Band bottom of an orthorhombic array of quantum dots with space group Pnma

A particle in the infinite continuum has H = −∇²/(4π²) + V. The cell is spanned by perpendicular vectors of lengths 1, 0.8 and 1.25. With centres in fractional coordinates, V = −2 in cubes of side 0.3 (parallel to the axes) centred at (0.1, 3/4, 0.15), (0.4, 1/4, 0.65), (0.6, 3/4, 0.35) and (0.9, 1/4, 0.85); and V = 0 elsewhere. Bound its least energy E₀.

Bounds are rounded outwards (lower ones down, upper ones up), and each term in a sum's upper bound is rounded up. Percentage widths come from the printed numbers.

The cubes fill f = 4×0.3³ ≈ 0.1080 of the cell. So ⟨V⟩ ≈ −0.2160, its variance is σ² ≈ 0.3853, and −2 ≤ E₀ ≤ −0.216. Wave vectors are listed in the reciprocal basis, so exp(2πi G·r) is periodic for integers G = (h, j, l), and |G|² = h² + 1.5625j² + 0.64l². The ground state is periodic, and every wave but the constant has kinetic energy t = |G|² ≥ 0.64. Temple's bound fails, since 0.64 − 2 doesn't exceed ⟨V⟩. Capping all those t at 0.64 lowers H to 0.64 + V minus 0.64 times the projector on the constant. So E is a lower bound if 0.64 + V − E is positive, with harmonic mean at least 0.64. At E = −1.456 that mean is 1/(0.108/0.096 + 0.892/2.096) ≈ 0.6449.

The Fourier coefficients are V(G) = V f F S, where F is the product of sin x/x at x = π × side × each Cartesian component of G, and S is the mean of exp(−2πi G·r) over the centres. Let w sum |V(G)|² over a set of equivalent G, so that by Parseval the w total σ². Among the first shells, it vanishes for (0, 0, 1), (1, 0, 0), (0, 1, 0) and (1, 1, 0). Off the constant, H ≥ t − 2, so by the Schur complement any E below −1.36 with Σ w/(t − 2 − E) ≤ ⟨V⟩ − E is a lower bound. Try E = −1.361, with F and w calculated from unrounded values:

G | count | t | F | S | w | w/(t − 0.639) ≤
(1, 0, 1) | 4 | 1.64 | 0.779 | 0.476 | 0.02563 | 0.0257
(0, 1, 1) | 4 | 2.2025 | 0.712 | 0.809 | 0.06192 | 0.0397
(0, 0, 2) | 2 | 2.56 | 0.662 | −0.309 | 0.00390 | 0.0021
(1, 1, 1) | 8 | 3.2025 | 0.611 | 0.345 | 0.0166 | 0.0065

The remaining 0.2773, or 72% of σ², has t ≥ 3.56 and adds at most 0.0950. The total, 0.1690, is under ⟨V⟩ − E ≥ 1.1449, so E₀ ≥ −1.361, which beats −1.456.

Now keep all waves below t = Λ, and write [g] for a function's matrix in them. Schur's bound subtracts ([V²] − [V]²)/(Λ − 2 − E) from [V]. Capping the kinetic energy at Λ replaces [V] by [1/(Λ + V − E)]⁻¹ − Λ + E, since a positive g is at least [1/g]⁻¹. Either way, E is a lower bound if t plus that matrix has no eigenvalue below E.

waves | Λ | Ritz (upper) | Schur | capped | width/(⟨V⟩ − E₀) | time
1 | 0.640 | −0.21 | −1.64 | −1.46 | 1050% | 5 ms
15 | 2.56 | −0.26 | −0.68 | −0.55 | 243% | 6 ms
51 | 5.56 | −0.305 | −0.400 | −0.379 | 62% | 10 ms
143 | 10.9 | −0.329 | −0.354 | −0.351 | 18% | 34 ms
413 | 21.0 | −0.3330 | −0.3419 | −0.3414 | 7.1% | 0.3 s
987 | 38.6 | −0.3351 | −0.3382 | −0.3381 | 2.5% | 2.3 s

So −0.3381 ≤ E₀ ≤ −0.3351. The table's percentages take ⟨V⟩ − E₀ as 0.1191. From 143 waves on, the width falls about as Λ^−1.6. The Ritz state has kinetic energy 0.16, and 25% of its weight in the cubes, which fill 11%.

Second-order perturbation theory has Σw/t ≈ 0.0156 + 0.0281 + 0.0015 + 0.0052, plus at most 0.0779. Its energy, in [−0.345, −0.266], isn't placed on either side of E₀ by these bounds.

At other strengths:

V scaled by | ⟨V⟩ | capped, one wave | E₀ from 413 waves
−1 | 0.216 | 0.053 | [0.1527, 0.1559]
0.25 | −0.054 | −0.129 | [−0.0600, −0.0595]
1 | −0.216 | −1.456 | [−0.3414, −0.3330]
4 | −0.864 | −7.435 | [−3.96, −3.76]